Casimir inequalities for a spin-½ Heisenberg strip with four sites, one square and three hexagons per cell

Each cell n ∈ ℤ has spins aₙ, bₙ, cₙ and dₙ of length ½ (ħ = 1), and

H = Σₙ [aₙ·bₙ + aₙ·aₙ₊₁ + bₙ·bₙ₊₁ + bₙ·dₙ + cₙ·aₙ₊₁ + dₙ·cₙ₊₁].

Bound the ground-state energy per cell, e, in exact rationals by adding angular momenta.

Bounds and percentage ranges are rounded outwards (lower ends down, upper ends up), but a fraction's decimal after ≈ is rounded to the nearest. The gap and percentages come from the printed bounds.

Averaged over n, let x = ⟨aₙ·bₙ⟩, y = ⟨aₙ·aₙ₊₁ + bₙ·bₙ₊₁⟩/2, z = ⟨bₙ·dₙ + cₙ·aₙ₊₁⟩/2 and u = ⟨dₙ·cₙ₊₁⟩, so that e = x + 2y + 2z + u. A block here is two groups of spins, with one coupling inside each and one between them. The pairs in a group of total length A add up to [A(A + 1) − Σs(s + 1)]/2, and groups of lengths A ≥ B have a scalar product in [−B(A + 1), AB]. A block's lowest level, averaged over its images under the lattice's symmetries, is a linear inequality on the means, and a linear program combines these.

Single bonds give x ≥ −3/4, y ≥ −3/4, z ≥ −3/4 and u ≥ −3/4, so e ≥ −3/4 − 3/2 − 3/2 − 3/4 = −9/2 = −4.5.

Blocks of three spins:
- a₁·(b₁ + a₂) ≥ −½×(1 + 1), so x + y ≥ −1 (the last optimum had −3/2).
- a₂·(a₁ + c₁) ≥ −½×(1 + 1), so y + z ≥ −1 (was −3/2).
- d₁·(b₁ + c₂) ≥ −½×(1 + 1), so z + u ≥ −1 (was −3/2).
Then e = (x + y) + (y + z) + (z + u) ≥ −1 − 1 − 1 = −3. An optimal point is x = −1/2, y = −1/2, z = −1/2, u = −1/2.

Blocks of four spins:
- a₂·(a₁ + b₂ + a₃) ≥ −½×(3/2 + 1), so x + 2y ≥ −5/4 (was −3/2).
- b₁·(a₁ + d₁ + b₂) ≥ −½×(3/2 + 1), so x + y + z ≥ −5/4 (was −3/2).
- a₂·(a₁ + c₁ + a₃) ≥ −½×(3/2 + 1), so 2y + z ≥ −5/4 (was −3/2).
Then e = (1/3)(x + 2y) + (2/3)(x + y + z) + (1/3)(2y + z) + (z + u) ≥ −5/12 − 5/6 − 5/12 − 1 = −8/3 ≈ −2.6667. An optimal point is x = −5/12, y = −5/12, z = −5/12, u = −7/12.

Blocks of five spins:
- a₂·(a₁ + c₁ + b₂ + a₃) ≥ −½×(2 + 1), so x + 2y + z ≥ −3/2 (was −5/3).
Then e = (x + 2y + z) + (z + u) ≥ −3/2 − 1 = −5/2 = −2.5. An optimal point is x = −3/4, y = −1/4, z = −1/4, u = −3/4. Such blocks of six gain nothing in x, y, z and u alone.

All two-group blocks of up to six among nine consecutive spins (ordered a₁, b₁, c₁, d₁, a₂, …), with 20 unknowns, stay at −5/2.

From above, take products of blocks in which two groups at full length are coupled to their least total spin. The projection theorem gives the moments, and a bond between blocks has their product. Periods of 1 and 2 cells were searched.
- Single spins, repeated every two cells: point a₁, c₁, d₁, b₂ up and b₁, a₂, c₂, d₂ down. Then x = −1/4, y = −1/4, z = −1/4 and u = −1/4, so e ≤ −3/2 = −1.5.
- Pairs: nothing lower was found.
- Up to five spins, repeated every two cells: couple a₁ + b₂ (spin 1) with b₁ + a₂ (spin 1) to a singlet, so that, for example, ⟨a₁·b₁⟩ = −1/2; couple d₁ with c₂ to a singlet, so that ⟨d₁·c₂⟩ = −3/4; likewise d₂ with c₃. Then x = −1/2, y = (−2×1/2 + 2×0)/4 = −1/4, z = 0 and u = −3/4, so e ≤ −7/4 = −1.75.

Numerically, locally translation-invariant density matrices on 11 spins certify e ≥ −2.317 (0.8 s for the best cluster tried), and a matrix-product state of bond dimension 32 certifies e ≤ −2.199 (1 s). The gap between the rational bounds −5/2 and −7/4 is 0.750, about 34% of |e| ≈ 2.199. By the numerical bounds, the rational lower bound's own error is 24 to 41% of that gap.

The matrix-product state has x = −0.342, y = −0.317, z = −0.332 and u = −0.558 (uncertified). Its excess over −5/2, which includes its own error, is the sum of each inequality's slack times its multiplier:

inequality | slack | multiplier | product
x + 2y + z ≥ −3/2 | 0.192 | 1 | 0.192
z + u ≥ −1 | 0.110 | 1 | 0.110

These products, from the rounded means, add up to 0.302.

With coupling J on the u bonds, e = x + 2y + 2z + Ju. The inequalities above give:

J | optimal x, y, z, u | e ≥
0 to 1 | −1/4, −1/4, −3/4, −1/4 | −9/4 − (1/4)J
1 to 4 | −3/4, −1/4, −1/4, −3/4 | −7/4 − (3/4)J